Is there a gap in a four-state chain with the moves 03 ↔ 12 and 11 ↔ 33?

Each site of an infinite chain has the states |0⟩, |1⟩, |2⟩, |3⟩, and H = Σhᵢ, where hᵢ acts on 2 consecutive sites as 2P₁ + P₂ + P₃, with orthogonal projectors on
P₁: 3|03⟩ − 2|12⟩
P₂: 3|11⟩ − |33⟩
P₃: the span of |10⟩, |13⟩, |32⟩
Bound Δ, the infimum of the positive spectrum over all finite defects and domain walls between zero-energy states.

All bounds are rounded outwards (lower ones down, upper ones up). The percentage width comes from the printed bounds, as does the percentage after “at least”, which is rounded down.

The moves conserve the count N(1) + N(3). Up to period 3, the repeating patterns on which no term acts are 0, 2, 02, 002, 022 and 023.

Upper bounds. H maps a finite defect in such patterns only to other shapes and positions of it, and any positive level among these is at least Δ. A search of thousands of defects for low levels gave these examples:
- …222 11 000… and …222 33 000… form a closed class, which stays in place. On it 10H = [[19,−3], [−3,1]]. Here the lowest level is (10 − 3√10)/10 ≤ 0.05132.
- …000 11 000…, …000 33 000… and …000 123 000… form a closed class, which stays in place. On it 130H = [[247,−39,0], [−39,193,−120], [0,−120,80]]. Here the lowest level is at most 0.01579, a root of 130x³ − 520x² + 515x − 8.
- …000 1103 000… belongs to a closed class of 7 shapes, which stays in place. Here the lowest level is at most 0.0149939.

On 3 sites, h₁+h₂ splits the strings on which it acts into connected classes:
003 012 (and 4 more with this spectrum): [[18,−12], [−12,8]]/13, eigenvalues 0, 2
010 (and 15 more with this spectrum): 1
011 033 123: [[117,−39,0], [−39,193,−120], [0,−120,80]]/130, characteristic polynomial x(65x² − 195x + 121), eigenvalues 0, 0.877, 2.12
032 122: [[31,−12], [−12,8]]/13, characteristic polynomial 13x² − 39x + 8, eigenvalues (39 − √1105)/26, (39 + √1105)/26
103 112 332: [[310,−120,0], [−120,197,−39], [0,−39,143]]/130, characteristic polynomial 130x³ − 650x² + 905x − 367, eigenvalues 0.744, 1.27, 2.98
110 330: [[19,−3], [−3,1]]/10, characteristic polynomial 10x² − 20x + 1, eigenvalues (10 − 3√10)/10, (10 + 3√10)/10
111 133 331 (and 1 more with this spectrum): [[18,−3,−3], [−3,11,0], [−3,0,1]]/10, characteristic polynomial (x − 1)(100x² − 200x + 9), eigenvalues (10 − √91)/10, 1, (10 + √91)/10
132: 2
211 233: [[9,−3], [−3,1]]/10, eigenvalues 0, 1

Lower bounds. Let εₘ be the least nonzero level of m consecutive terms with open ends. Terms more than 1 apart commute, so their products are ≥ 0, and ‖h‖ ≤ 2. Squaring the block and adding its translates, as Knabe did, then gives Δ ≥ (mεₘ − 2)/(m − 1), which no length below makes positive. More flexibly, a semidefinite program makes Σᵢⱼhᵢhⱼ/(m − |i − j|) − γΣhᵢ/m + Y⊗1 − 1⊗Y ≥ 0 on the block, where Y acts on the excited states of m − 1 terms, within each class of strings that they connect. Over all translates Y cancels and only distant products are missing, so H² ≥ γH and Δ ≥ γ.
m | largest matrix | εₘ ≥ | in the class of | unknowns in Y | γ | seconds
2 | 3 | 0.0460 | 111 | 5 | fails (≈ −0.91) | 0.03
3 | 6 | 0.0142 | 0113 | 50 | 0.01478 | 0.4
4 | 10 | 0.0142 | 00113 | 314 | 0.0149906 | 2
5 | 20 | 0.0142 | 000113 | 1743 | 0.0149938 | 11

What mattered at m = 5. Each version of that inequality is limited by a worst block state (uncertified), whose products at distance 0, 1, … add up to about the best γ, in units of its energy. With Y = 0 it has ≈0, ≈0, 2, 51, 47% of its energy on successive terms (averaged over degenerate states), whereas Y forces equal shares.
version | % of its energy in the leading parts of h | products by distance | γ
Y = 0 | P₂: 93, P₃: 5, P₁: 2 | 1.020, −1.257, ≈0, ≈0, ≈0 | none
no products beyond distance 1 | P₂: 76, P₃: 22, P₁: 2 | 1.016, −1.035 | none
full | P₂: 80, P₃: 18, P₁: 2 | 1.0173, −1.0192, 0.0169, ≈0, ≈0 | 0.0149938

So 0.0149938 ≤ Δ ≤ 0.0149939, a width of under 0.001% of the upper bound. The level ε₅ ≤ 0.0143, with ≈0, ≈0, 2, 51, 47% of its energy on successive terms (averaged over its degenerate states), lies at least 4.6% below Δ: the ends put it inside the bulk gap.